Ground-state bootstrap of a soft mode with three components

On the whole of ℝ³, with ħ = 1, H = ½(p_x² + p_y² + p_z²) + V and
  V = 3(x² + y² + z²) + 0.1(x² + y² + z²)² − 3(x²y² + x²z² + y²z²) + 0.1(x² + y² + z²)³.
Bound the ground energy E₀ on both sides.

Bounds, including derived ones, are rounded outwards (lower ones down, upper ones up). Widths and growth factors come from the printed numbers, and keep two significant digits.

Expanded, V = 0.1x⁶ + 0.3x⁴y² + 0.3x⁴z² + 0.3x²y⁴ + 0.6x²y²z² + 0.3x²z⁴ + 0.1y⁶ + 0.3y⁴z² + 0.3y²z⁴ + 0.1z⁶ + 0.1x⁴ − 2.8x²y² − 2.8x²z² + 0.1y⁴ − 2.8y²z² + 0.1z⁴ + 3x² + 3y² + 3z². The ground state is invariant under z → −z, y → −y, x → −x, (y, z) → (z, y) and (x, y) → (y, x). The partial derivatives of V are
  V_x = 0.6x⁵ + 1.2x³y² + 1.2x³z² + 0.6xy⁴ + 1.2xy²z² + 0.6xz⁴ + 0.4x³ − 5.6xy² − 5.6xz² + 6x
  V_y = 0.6x⁴y + 1.2x²y³ + 1.2x²yz² + 0.6y⁵ + 1.2y³z² + 0.6yz⁴ − 5.6x²y + 0.4y³ − 5.6yz² + 6y
  V_z = 0.6x⁴z + 1.2x²y²z + 1.2x²z³ + 0.6y⁴z + 1.2y²z³ + 0.6z⁵ − 5.6x²z − 5.6y²z + 0.4z³ + 6z
Stationarity, ⟨[H, O]⟩ = 0, gives
  O = xp_x: ⟨p_x²⟩ = 0.6⟨x⁶⟩ + 1.2⟨x⁴y²⟩ + 1.2⟨x⁴z²⟩ + 0.6⟨x²y⁴⟩ + 1.2⟨x²y²z²⟩ + 0.6⟨x²z⁴⟩ + 0.4⟨x⁴⟩ − 5.6⟨x²y²⟩ − 5.6⟨x²z²⟩ + 6⟨x²⟩
So E₀ = ⟨ε⟩, with ε = 0.4x⁶ + 1.2x⁴y² + 1.2x⁴z² + 1.2x²y⁴ + 2.4x²y²z² + 1.2x²z⁴ + 0.4y⁶ + 1.2y⁴z² + 1.2y²z⁴ + 0.4z⁶ + 0.3x⁴ − 8.4x²y² − 8.4x²z² + 0.3y⁴ − 8.4y²z² + 0.3z⁴ + 6x² + 6y² + 6z².

Every state has ⟨O†O⟩ ≥ 0, and the ground state also has ⟨O†[H, O]⟩ ≥ 0, as O cannot lower its energy. For O = ∂_x + W, with a polynomial W, these are ⟨P⟩ ≥ 0 and ⟨N⟩ ≥ 0, where
  P = xV_x + W² − W_x, N = ½V_xx − 2WV_x + 0.5|∇W|², and likewise in the other variables.

From below:
  O = ∂_x + 2.24x + 0.126x³ − 0.586xy² − 0.586xz²: P₁ = 0.615876x⁶ + 1.052328x⁴y² + 1.052328x⁴z² + 0.943396x²y⁴ + 1.886792x²y²z² + 0.943396x²z⁴ + 0.96448x⁴ − 8.22528x²y² − 8.22528x²z² + 10.6396x² + 0.586y² + 0.586z² − 2.24
  O = ∂_y + 2.24y − 0.586x²y + 0.126y³ − 0.586yz²: P₂ = 0.943396x⁴y² + 1.052328x²y⁴ + 1.886792x²y²z² + 0.615876y⁶ + 1.052328y⁴z² + 0.943396y²z⁴ − 8.22528x²y² + 0.96448y⁴ − 8.22528y²z² + 0.586x² + 10.6396y² + 0.586z² − 2.24
  O = ∂_z + 2.24z − 0.586x²z − 0.586y²z + 0.126z³: P₃ = 0.943396x⁴z² + 1.886792x²y²z² + 1.052328x²z⁴ + 0.943396y⁴z² + 1.052328y²z⁴ + 0.615876z⁶ − 8.22528x²z² − 8.22528y²z² + 0.96448z⁴ + 0.586x² + 0.586y² + 10.6396z² − 2.24
  ε − 0.5P₁ − 0.5P₂ − 0.5P₃ = 0.092062x⁶ + 0.202138x⁴y² + 0.202138x⁴z² + 0.202138x²y⁴ − 0.430188x²y²z² + 0.202138x²z⁴ + 0.092062y⁶ + 0.202138y⁴z² + 0.202138y²z⁴ + 0.092062z⁶ − 0.18224x⁴ − 0.17472x²y² − 0.17472x²z² − 0.18224y⁴ − 0.17472y²z² − 0.18224z⁴ + 0.0942x² + 0.0942y² + 0.0942z² + 3.36
This equals 3.36 + Σ vᵀGv, where the positive pivots of G's Gaussian elimination show that it is a sum of squares:
  v = (xz², xy², x³, x), G = [0.122138, −0.071094, 0.041069, −0.04336; −0.071094, 0.122138, 0.041069, −0.04336; 0.041069, 0.041069, 0.092062, −0.09112; −0.04336, −0.04336, −0.09112, 0.0942], pivots ≈ 0.12, 0.081, 0.026, 0.0030
  v = (yz², y³, x²y, y), G = [0.122138, 0.041069, −0.072, −0.04336; 0.041069, 0.092062, 0.04, −0.09112; −0.072, 0.04, 0.12, −0.044; −0.04336, −0.09112, −0.044, 0.0942], pivots ≈ 0.12, 0.078, 0.025, 0.0021
  v = (z³, y²z, x²z, z), G = [0.092062, 0.04, 0.04, −0.09112; 0.04, 0.12, −0.072, −0.044; 0.04, −0.072, 0.12, −0.044; −0.09112, −0.044, −0.044, 0.0942], pivots ≈ 0.092, 0.10, 0.025, 0.0011
Hence E₀ ≥ 3.36.

From above:
  O = ∂_x + 4x: N₄ = −4.8x⁶ − 9.6x⁴y² − 9.6x⁴z² − 4.8x²y⁴ − 9.6x²y²z² − 4.8x²z⁴ − 1.7x⁴ + 46.6x²y² + 46.6x²z² + 0.3y⁴ + 0.6y²z² + 0.3z⁴ − 47.4x² − 2.8y² − 2.8z² + 11
  O = ∂_y + 4y: N₅ = −4.8x⁴y² − 9.6x²y⁴ − 9.6x²y²z² − 4.8y⁶ − 9.6y⁴z² − 4.8y²z⁴ + 0.3x⁴ + 46.6x²y² + 0.6x²z² − 1.7y⁴ + 46.6y²z² + 0.3z⁴ − 2.8x² − 47.4y² − 2.8z² + 11
  O = ∂_z + 4z: N₆ = −4.8x⁴z² − 9.6x²y²z² − 9.6x²z⁴ − 4.8y⁴z² − 9.6y²z⁴ − 4.8z⁶ + 0.3x⁴ + 0.6x²y² + 46.6x²z² + 0.3y⁴ + 46.6y²z² − 1.7z⁴ − 2.8x² − 2.8y² − 47.4z² + 11
  −ε − 0.1N₄ − 0.1N₅ − 0.1N₆ = 0.08x⁶ + 0.24x⁴y² + 0.24x⁴z² + 0.24x²y⁴ + 0.48x²y²z² + 0.24x²z⁴ + 0.08y⁶ + 0.24y⁴z² + 0.24y²z⁴ + 0.08z⁶ − 0.19x⁴ − 0.98x²y² − 0.98x²z² − 0.19y⁴ − 0.98y²z² − 0.19z⁴ − 0.7x² − 0.7y² − 0.7z² − 3.3
This equals −7.4 + Σ vᵀGv:
  v = (z², y², x², 1), G = [0.176, 0.066, 0.265, −0.686; 0.066, 0.176, 0.265, −0.686; 0.265, 0.265, 0.624, −1.56; −0.686, −0.686, −1.56, 4.1], pivots ≈ 0.18, 0.15, 0.044, 0.13
  v = (xy² + xz², x³, x), G = [0.24, 0.12, −0.755; 0.12, 0.08, −0.407; −0.755, −0.407, 2.42], pivots ≈ 0.24, 0.020, 0.0014
  v = (yz², y³, y), G = [0.1484, 0.046, −0.278; 0.046, 0.08, −0.183; −0.278, −0.183, 0.672], pivots ≈ 0.15, 0.066, 0.0086
  v = (z³, y²z, z), G = [0.08, 0.0458, −0.183; 0.0458, 0.148, −0.278; −0.183, −0.278, 0.672], pivots ≈ 0.080, 0.12, 0.0070
Hence E₀ ≤ 7.4.

Give weight 1 to x, y and z and weight 3 to each momentum. Both conditions, for all O up to a total weight, and stationarity, for products of two such O, form a semidefinite program in the moments. Its least and greatest ⟨H⟩ bound E₀, and its duals are checked exactly. The width between the bounds is relative to the zero-point energy, E₀ − min V ≈ 3.41.

constraints | free moments | lower | upper | width | seconds
⟨V⟩ with position moments only | 6 | −0.0001 | none | — | 0.04
weight 3, without ⟨O†[H, O]⟩ ≥ 0 | 6 | 3.362 | none | — | 0.06
weight 3 (23 operators) | 8 | 3.362 | 6.96 | 1.1 | 0.1
weight 4 (47 operators) | 16 | 3.400 | 3.86 | 0.13 | 0.3
weight 5 (86 operators) | 26 | 3.41084 | 3.4179 | 0.0021 | 0.5
weight 6 (150 operators) | 40 | 3.411241 | 3.41204 | 2.3×10⁻⁴ | 1
weight 7 (249 operators) | 61 | 3.41127277 | 3.4112805 | 2.3×10⁻⁶ | 3
weight 8 (393 operators) | 88 | 3.41127301 | 3.41127351 | 1.5×10⁻⁷ | 10

Trial states give E₀ ≤ 3.426 (Hartree product) and E₀ ≤ 3.41127305 (24 oscillator states a variable). The bootstrap's upper bound passes the first at weight 5.

With constraints left out at weight 5, each bound's distance from the opposite end of the best interval, [3.41127301, 3.41127305], grows by the factor in brackets:

restriction | lower | upper
momenta appear in no product | 3.4089 (×5.5) | 5.50 (×320)
no O above weight 3 mixes three variables | 3.41081 (×1.1) | 3.4206 (×1.4)
⟨O†O⟩ only without momenta | 2.06 (×3100) | 4.91 (×230)
⟨O†[H, O]⟩ ≥ 0 only to weight 4, stationarity kept | 3.4075 (×8.7) | 3.496 (×13)
⟨O†O⟩ only to weight 4 | 3.4015 (×23) | 3.80 (×59)

The same constraints bound other means. The further columns are uncertified.

mean of | certified at weight 5 | a loose optimum at weight 3, without ⟨O†[H, O]⟩ ≥ 0 | Hartree product state
x² | [0.2340, 0.2359] | 0.2512 | 0.23
x²y² | [0.0602, 0.0629] | 0.073 | 0.053
x⁴ | [0.1585, 0.1617] | 0.1794 | 0.15
p_x² | [1.0776, 1.0821] | 1.02 | 1.09

The loose optimum has ⟨x⁴⟩/⟨x²⟩² = 2.84, while the true ratio is in [2.84, 2.96]. O = x − 0.04x³ + 0.12xy² + 0.12xz² has zero mean, ⟨O[H, O]⟩ ≤ 0.5346 and ⟨O²⟩ ≥ 0.2515, so E₁ − E₀ ≤ 2.126 (diagonalization gives 2.116). The harmonic approximation min V + ½Σω, with min V ≈ 0 and ω ≈ 2.45, 2.45, 2.45, gives 3.675, which is provably too high.